A massless particle in a power-law potential in one dimension: local-energy bounds for a nonlocal operator

In the continuum in one dimension (ħ = c = 1), H = |p| + V(r), where |p| = √(−∇²), r = |x| and V = √r. Bound the lowest level E for even parity and odd parity. Gaps are relative to the kinetic energy.

Bounds are rounded outwards (lower ones down, upper ones up). Gaps come from the printed numbers.

Dividing out x turns the odd sector into the radial problem in D = 3 dimensions, and the even one has D = 1. The kernel of |p| is negative off the diagonal, so Barta's inequality survives: E ≥ inf L, with L = V + (|p|ψ)/ψ, for any positive ψ. Take ψ = z^h Q(z), with z = a²/(a² + r²), h = (D + 1)/2 and a polynomial Q. Since z^h is the Poisson kernel, |p| acts on it by a derivative in a, and further derivatives give |p|z^(h+j) = z^h Tⱼ(z)/a, with T₀ = 2hz − 1 and Tⱼ₊₁ = Tⱼ + [Tⱼ/2 − (1 − z)(hTⱼ + zTⱼ′)]/(h + j). For each number of terms, a is chosen anew and linear programs choose Q, which is rounded to integers, and interval arithmetic proves each infimum. The tables show L at a few radii, the Ritz upper bound from the same functions, and the gap between the two bounds.

For even parity, D = 1, and the recursion starts with T₀ = −1 + 2z, T₁ = −1/2 − 2z + 4z², T₂ = −3/8 − 3z/4 − 3z² + 6z³ and T₃ = −5/16 − z/2 − z² − 4z³ + 8z⁴.
- a = 1.2 and Q = 1 give L = V + (−5 + 10z)/6 ≥ 0.83, tightest at r = 0. This ψ has ⟨|p|⟩ = 5/12 and ⟨V⟩ ≈ 0.77460.
- a = 1 and Q = 6 − z give L = V + (−11 + 28z − 8z²)/(2Q) ≥ 0.9, tightest at r ≈ 0 and 1.9.
- a = 0.8 and Q = 23 − 27z + 14z² give L = V + (−295 + 1790z − 3000z² + 1680z³)/(16Q) ≥ 1.083, tightest at r ≈ 0.47 and 2.0.
- a = 0.6 and Q = 210 − 655z + 1291z² − 1431z³ + 807z⁴ − 174z⁵ give L ≥ 1.133, tightest at r ≈ 0, 0.27, 0.69 and 2.0.
- With four terms the search removed under 15% of the error, so no bound is listed.
terms | L(0.12) | L(0.3) | L(0.6) | L(1.5) | L(3) | lower | upper | gap | lower bound's time
1 | 1.163 | 1.283 | 1.275 | 1.042 | 1.129 | 0.83 | 1.1913 | 91% | 5 ms
2 | 1.227 | 1.330 | 1.274 | 0.949 | 1.030 | 0.9 | 1.1915 | 74% | 0.2 s
3 | 1.334 | 1.170 | 1.114 | 1.128 | 1.177 | 1.083 | 1.1888 | 27% | 0.2 s
6 | 1.274 | 1.141 | 1.145 | 1.160 | 1.216 | 1.133 | 1.1885 | 14% | 0.4 s
With up to eight terms Ritz reaches 1.1875, which leaves a gap of 14% of the kinetic energy, itself about 0.395.

For odd parity, D = 3, and the recursion starts with T₀ = −1 + 4z, T₁ = −1/4 − 2z + 6z², T₂ = −1/8 − z/2 − 3z² + 8z³ and T₃ = −5/64 − z/4 − 3z²/4 − 4z³ + 10z⁴.
- a = 1.5 and Q = 1 give L = V + (−2 + 8z)/3 ≥ 1.59, tightest at r ≈ 3.0. This ψ has ⟨|p|⟩ = 1 and ⟨V⟩ ≈ 1.08253.
- a = 1.5 and Q = 3 − z give L = V + (−11 + 56z − 24z²)/(6Q) ≥ 1.68, tightest at r ≈ 3.0.
- a = 1.5 and Q = 15 − 24z + 13z² give L = V + (−85 + 812z − 1464z² + 832z³)/(12Q) ≥ 1.924, tightest at r ≈ 0.91 and 3.2.
- a = 1.5 and Q = 15 − 28z + 22z² − 5z³ give L = V + (−663 + 6800z − 14736z² + 12544z³ − 3200z⁴)/(96Q) ≥ 1.938, tightest at r ≈ 0, 1.1 and 3.1.
- a = 1.5 and Q = 199 − 420z + 259z² + 390z³ − 690z⁴ + 305z⁵ give L ≥ 1.969, tightest at r ≈ 1.5 and 2.9.
terms | L(0.3) | L(1) | L(2) | L(4) | L(10) | lower | upper | gap | lower bound's time
1 | 2.445 | 2.179 | 1.708 | 1.662 | 2.554 | 1.59 | 2.0826 | 74% | 5 ms
2 | 2.237 | 2.175 | 1.796 | 1.742 | 2.615 | 1.68 | 2.0038 | 49% | 0.2 s
3 | 2.278 | 1.931 | 1.998 | 1.962 | 2.772 | 1.924 | 1.9912 | 10% | 0.2 s
4 | 2.298 | 1.947 | 1.976 | 1.977 | 2.786 | 1.938 | 1.9911 | 8.0% | 0.3 s
6 | 2.192 | 1.980 | 1.976 | 2.013 | 2.809 | 1.969 | 1.9895 | 3.1% | 0.3 s
With up to eight terms Ritz reaches 1.9885, which leaves a gap of 2.9% of the kinetic energy, itself about 0.663.

The step from even parity to odd parity is between 0.781 and 0.856.